Building a superpotential for a Coulomb, logarithmic and linear potential for charmonium, one function at a time

In the continuum in three dimensions, H = −0.625∇² + V(r), in GeV and GeV⁻¹, for two quarks of mass 1.6, with V(r) = −0.25/r + 0.4 ln r + 0.1r. Bound the lowest level E with ℓ = 2 and with ℓ = 4 by factorizing H. Errors are relative to the kinetic energy.

Bounds are rounded outwards (lower ones down, upper ones up). Errors come from the printed numbers, unless stated otherwise; those marked "under" are worst cases, rounded up.

For ℓ = 2 and any φ(r), let A = d/dr − 3/r + φ. On reduced radial functions H = 0.625A†A + L, where L = V + 0.625(φ′ + 6φ/r − φ²), so E ≥ inf L (Barta), as A†A ≥ 0. If the solution of Au = 0 has a finite norm and energy, it gives the upper bound ⟨L⟩. Maximizing inf L is a convex problem. Of 32 candidate terms, each step adds the one that does best and can be rounded and proved in interval arithmetic, with near ties going to the shorter formula. A few of the others, picked by rank, are compared with it, using unrounded and uncertified optima. The tables give each step's bounds, L at a few radii, and the time to round and prove the lower bound. Errors are measured from the middle of the node count's interval.

1. Alone, √(1 + r) leaves an error of 4.7%. Using a constant instead would make it 3.7 times as large, and using 1/(10 + r) instead would make it 5.6 times as large. With φ = 0.38√(1 + r), L = −0.25/r − 0.09025 + 0.00975r + 1.425√(1 + r)/r + 0.4 ln r + 0.11875/√(1 + r) ≥ 1.29, tightest at r ≈ 4.0. Here u = r³ exp(−19(1 + r)^(3/2)/75).
2. Adding r/(100 + r²) removes 88% of the error. That gain would be 98% as large with r/√(100 + r²), 49% with √r and under 1% with 1/r. With φ = 0.22√(1 + r) + 9.74r/(100 + r²), L = −0.25/r − 0.03025 + 0.06975r + 0.825√(1 + r)/r + 0.4 ln r + 0.06875/√(1 + r) − 2.6785r√(1 + r)/(100 + r²) + 42.6125/(100 + r²) − 71.46725r²/(100 + r²)² ≥ 1.3081, tightest at r ≈ 2.4 and 4.5. Here u = r³ (100 + r²)^(−4.87) exp(−11(1 + r)^(3/2)/75).
3. Adding √(2 + r) removes 82% of the error. That gain would be 88% as large with 1/(2 + r), 47% with r/√(100 + r²) and under 1% with 1/r. With φ = 1.01√(1 + r) + 1.94r/(100 + r²) − 0.61003√(2 + r), φ′ = 0.505/√(1 + r) − 1.94(10 + r)(r − 10)/(100 + r²)² − 0.305015/√(2 + r) and L ≥ 1.3101, tightest at r ≈ 2.8 and 5.4.
4. Adding a constant removes 70% of the error. That gain would be 86% as large with r/(4 + r²). With φ = 1.42√(1 + r) + 0.7r/(100 + r²) − 1.0211√(2 + r) + 0.13233, φ′ = 0.71/√(1 + r) − 0.7(10 + r)(r − 10)/(100 + r²)² − 0.51055/√(2 + r) and L ≥ 1.31041, tightest at r ≈ 2.2 and 4.6.
5. Adding e^(−0.1r) removes 96% of the error. That gain would be 99.9% as large with r/√(100 + r²). With φ = 1.487√(1 + r) + 0.11r/(100 + r²) − 12√(2 + r)/11 + 0.205297 − 0.046677e^(−0.1r), φ′ = 0.7435/√(1 + r) − 0.11(10 + r)(r − 10)/(100 + r²)² − 6/(11√(2 + r)) + 0.0046677e^(−0.1r) and L ≥ 1.310537, tightest at r ≈ 2.0, 3.8 and 6.1.

A validated node count gives 1.310542272 < E < 1.310542273, with a kinetic energy near 0.436.
step | lower | error | upper | error | L(1) | L(2.8) | L(3.9) | L(5.3) | L(8) | time
1 | 1.29 | 4.7% | 1.3119 | 0.31% | 1.769 | 1.313 | 1.291 | 1.304 | 1.362 | 20 ms
2 | 1.3081 | 0.56% | 1.310642 | 0.023% | 1.3822 | 1.3086 | 1.3086 | 1.3096 | 1.3584 | 40 ms
3 | 1.3101 | 0.10% | 1.3105440 | 0.00040% | 1.3455 | 1.31011 | 1.31037 | 1.31011 | 1.31415 | 0.2 s
4 | 1.31041 | 0.030% | 1.31054253 | 0.000059% | 1.31477 | 1.31046 | 1.31045 | 1.31049 | 1.31322 | 0.2 s
5 | 1.310537 | 0.0012% | 1.3105422744 | under 6×10⁻⁷% | 1.31188 | 1.3105400 | 1.3105372 | 1.3105381 | 1.3105586 | 0.3 s

Refitting without one term multiplies the final unrounded error by 270 (√(1 + r)), 1.1 (r/(100 + r²)), 190 (√(2 + r)), 70 (a constant) and 25 (e^(−0.1r)). At step 5 the dual optimum (uncertified), the lowest-energy distribution that these terms can't rule out, puts probabilities 0.138, 0.660 and 0.202 at r ≈ 2.01, 3.81 and 6.17. Its ⟨r⟩ ≈ 4.04 and ⟨V⟩ ≈ 0.874 compare with the true 4.04 and 0.874.

For ℓ = 4, L = V + 0.625(φ′ + 10φ/r − φ²).

1. Alone, √(2 + r) leaves an error of 4.3%. Using a constant instead would make it 2.7 times as large, and using 1/(20 + r) instead would make it 3.7 times as large. With φ = 0.33√(2 + r), L = −0.25/r − 0.136125 + 0.0319375r + 2.0625√(2 + r)/r + 0.4 ln r + 0.103125/√(2 + r) ≥ 1.739, tightest at r ≈ 5.9. Here u = r⁵ exp(−0.22(2 + r)^(3/2)).
2. Adding 1/(5 + r) removes 99% of the error. That gain would be 97% as large with e^(−0.2r). With φ = 0.3996√(2 + r) − 2.341/(5 + r), L = −0.25/r − 0.1996002 + 0.0001999r + 2.4975√(2 + r)/r + 0.4 ln r + 0.124875/√(2 + r) + 1.1693295√(2 + r)/(5 + r) − 14.63125/(r(5 + r)) − 1.962050625/(5 + r)² ≥ 1.76087, tightest at r ≈ 6.3. Here u = r⁵ (5 + r)^(2.341) exp(−0.2664(2 + r)^(3/2)).
3. Adding r/√(400 + r²) removes 77% of the error. That gain would be 97% as large with e^(−0.1r). With φ = 0.384√(2 + r) − 2.174/(5 + r) + 0.1014r/√(400 + r²), φ′ = 0.192/√(2 + r) + 2.174/(5 + r)² + 40.56/(400 + r²)^(3/2) and L ≥ 1.761048, tightest at r ≈ 4.3 and 7.0.

A validated node count gives 1.761101670 < E < 1.761101671, with a kinetic energy near 0.518.
step | lower | error | upper | error | L(3) | L(4.4) | L(5.8) | L(7.4) | L(10) | time
1 | 1.739 | 4.3% | 1.7631 | 0.39% | 1.899 | 1.767 | 1.739 | 1.755 | 1.824 | 20 ms
2 | 1.76087 | 0.045% | 1.76110201 | 0.000066% | 1.76103 | 1.76117 | 1.76091 | 1.76108 | 1.76342 | 70 ms
3 | 1.761048 | 0.010% | 1.761101721 | 9.7×10⁻⁶% | 1.761659 | 1.761053 | 1.761069 | 1.761054 | 1.761594 | 0.1 s

At step 3 the dual optimum (uncertified), the lowest-energy distribution that these terms can't rule out, puts probabilities 0.40 and 0.60 at r ≈ 4.22 and 7.01. Its ⟨r⟩ ≈ 5.89 and ⟨V⟩ ≈ 1.24 compare with the true 5.90 and 1.24.

These factorizations alone put the excitation energy between 0.450505 and 0.450565.